Pairing of 8 active electrons in shells of a circular disc: quasi-spin bounds

Above 13 frozen levels, the model keeps four levels at ε = 0, 0.1, 1.3, 1.7 (in model units), with room for Ω = 2, 2, 2, 1 time-reversed pairs. All 8 electrons are paired (seniority 0). With p_j pairs in level j, and S₊ = Σ S_j₊ creating a pair in any state,
H = 0.2 p₂ + 2.6 p₃ + 3.4 p₄ − G S₊S₋, G = 0.1.
Bound the lowest energy E in this sector.

Bounds are rounded outwards (lower ones down, upper ones up), and the terms that go into them to the safe side. Gaps come from the printed numbers, unless stated otherwise.

The levels are quasi-spins 1, 1, 1, 1/2, with S_j₊S_j₋ = p_j(Ω_j − p_j + 1). The Fermi sea p = (2, 2, 0, 0) gives E ≤ 0.4 − 0.1·(2·1 + 2·1) = 0. The total quasi-spin is ≤ 7/2, so its Casimir gives S₊S₋ ≤ 4·4 = 16 and E ≥ 0.4 − 0.1·16 = −1.2. The state φ that attains 16 fills each level to 4/7, and has energy (4/7)·9 − 1.6 ≤ 3.5429.

Schur complement. The state φ draws 4 of 7 places without replacement, so its energy variance is (4·3/6)·[25.16/7 − (9/7)²] ≤ 3.88245. Orthogonal to φ the quasi-spin is ≤ 5/2, so S₊S₋ ≤ 3·3 and H ≥ 0.4 − 0.1·9 = −0.5. With φ's energy rounded down, the lower root of (3.54285 − E)(−0.5 − E) = 3.88245 gives E ≥ −1.3015.

Barta. No off-diagonal element of H is positive, so E is at least the least local energy Hψ/ψ of any ψ > 0. With the amplitude Π x_j^p_j on each placement of the 4 pairs, Hψ/ψ = Σ 2ε_j p_j − G[4 + (Σ p_j/x_j)(Σ (Ω_j − p_j) x_j)]. For x = 1, 0.94, 0.11, 0.11, the five lowest of the 13 fillings p and the highest are
(2, 2, 0, 0): 0.4 − 0.1·(4 + 4.12766·0.33) ≥ −0.1363
(1, 0, 2, 1): 8.6 − 0.1·(4 + 28.27273·2.88) ≥ 0.0574
(0, 1, 2, 1): 8.8 − 0.1·(4 + 28.33656·2.94) ≥ 0.0690
(2, 0, 2, 0): 5.2 − 0.1·(4 + 20.18182·1.99) ≥ 0.7838
(1, 1, 2, 0): 5.4 − 0.1·(4 + 20.24565·2.05) ≥ 0.8496
(1, 2, 0, 1): 3.8 − 0.1·(4 + 12.21857·1.22) ≥ 1.9093
So E ≥ −0.1363.

Two-level pieces. Write H as a sum of three pieces, each with one step of the spectrum and a share of G, so that E is at least the sum of their minima. With q pairs above level k, a piece is tridiagonal in q, for two quasi-spins that Perron–Frobenius makes maximal.
k | piece | quasi-spins | q | lowest ≥
1 | 0.2 q − 0.00001 S₊S₋ | 1, 5/2 | 2 to 4 | 0.39989
2 | 2.4 q − 0.09998 S₊S₋ | 2, 3/2 | 0 to 3 | −0.46285
3 | 0.8 q − 0.00001 S₊S₋ | 3, 1/2 | 0 to 1 | −0.00013
Piece 1 has diagonal (0.3999, 0.59989, 0.79992) and off-diagonal −0.00001·(√18, 4). Shifted by −0.39989, its pivots are 1.00×10⁻⁵, 0.200, 0.40 > 0.
Piece 2 has diagonal (−0.39992, 1.50018, 3.8002, 6.50014) and off-diagonal −0.09998·(√12, √24, √18). Shifted by 0.46285, its pivots are 0.0629, 0.0569, 0.0477, 3.2 > 0.
Piece 3 has diagonal (−0.00012, 0.79987) and off-diagonal −0.00001·(√12). Shifted by 0.00013, its pivots are 1.00×10⁻⁵, 0.80 > 0.
Summing all three, E ≥ −0.0631.

Pair vibrations (RPA). Close the lowest two levels, with four pairs and energy 0.4. Let b = S_j₋/√Ω_j above and S_j₊/√Ω_j below. Then b†b is at most the number of excitations and [b, b†] ≤ 1, so Bogoliubov's sum of squares for true bosons, if stable, still bounds H from below. The modes solve
2/z + 2/(z − 0.2) + 2/(2.6 − z) + 1/(3.4 − z) = 1/0.1.
At z = 0.58295 the left side is at most 3.43083 + 5.22262 + 0.99155 + 0.35499 < 1/0.1, so this chemical potential is stable, and the roots below that are ≤ 0.07875 and 0.58295. Their shifts from the closed levels give the zero-point energy, so E ≥ 0.4 − (0.07875 − 0) − (0.58295 − 0.2) ≥ −0.0617.

The projected BCS state (S₁₊ + 0.93 S₂₊ + 0.047 S₃₊ + 0.035 S₄₊)⁴|0⟩/4! has a squared norm of about 0.766, the t⁴ coefficient of (1 + t)² (1 + 0.8649 t)² (1 + 0.002209 t)² (1 + 0.001225 t). It has ⟨p⟩ ≈ 1.99, 1.99, 0.0187, 0.00519 and, from unrounded values, Σ 2ε_j⟨p_j⟩ ≤ 0.46372 and ⟨S₊S₋⟩ ≥ 5.175692, so E ≤ 0.46372 − 0.1·5.175692 ≤ −0.05384. Barta's least and greatest local energies Hψ/ψ for a converged ψ > 0 (13 components, 10 ms) give −0.05410 ≤ E ≤ −0.05409, with ⟨p⟩ ≈ 1.99, 1.99, 0.0193, 0.00538. That upper bound is a gain of 0.05409 on the sea, of which this projected state misses 0.46%.

The column G = 0.1 gives the gap from each lower bound above to −0.05409, as a share of that gain. The other two use their own gains, and retuned, unrounded bounds.
method | G = 0.025 | G = 0.1 | G = 0.4 | time
Casimir | 10261% | 2119% | 224% | <1 ms
Schur | 29514% | 2306% | 118% | <1 ms
Barta | 184% | 152% | 29% | 20 ms
two-level pieces | 14% | 17% | 14% | 50 ms
bosons | 2.1% | 14% | 103% | 40 ms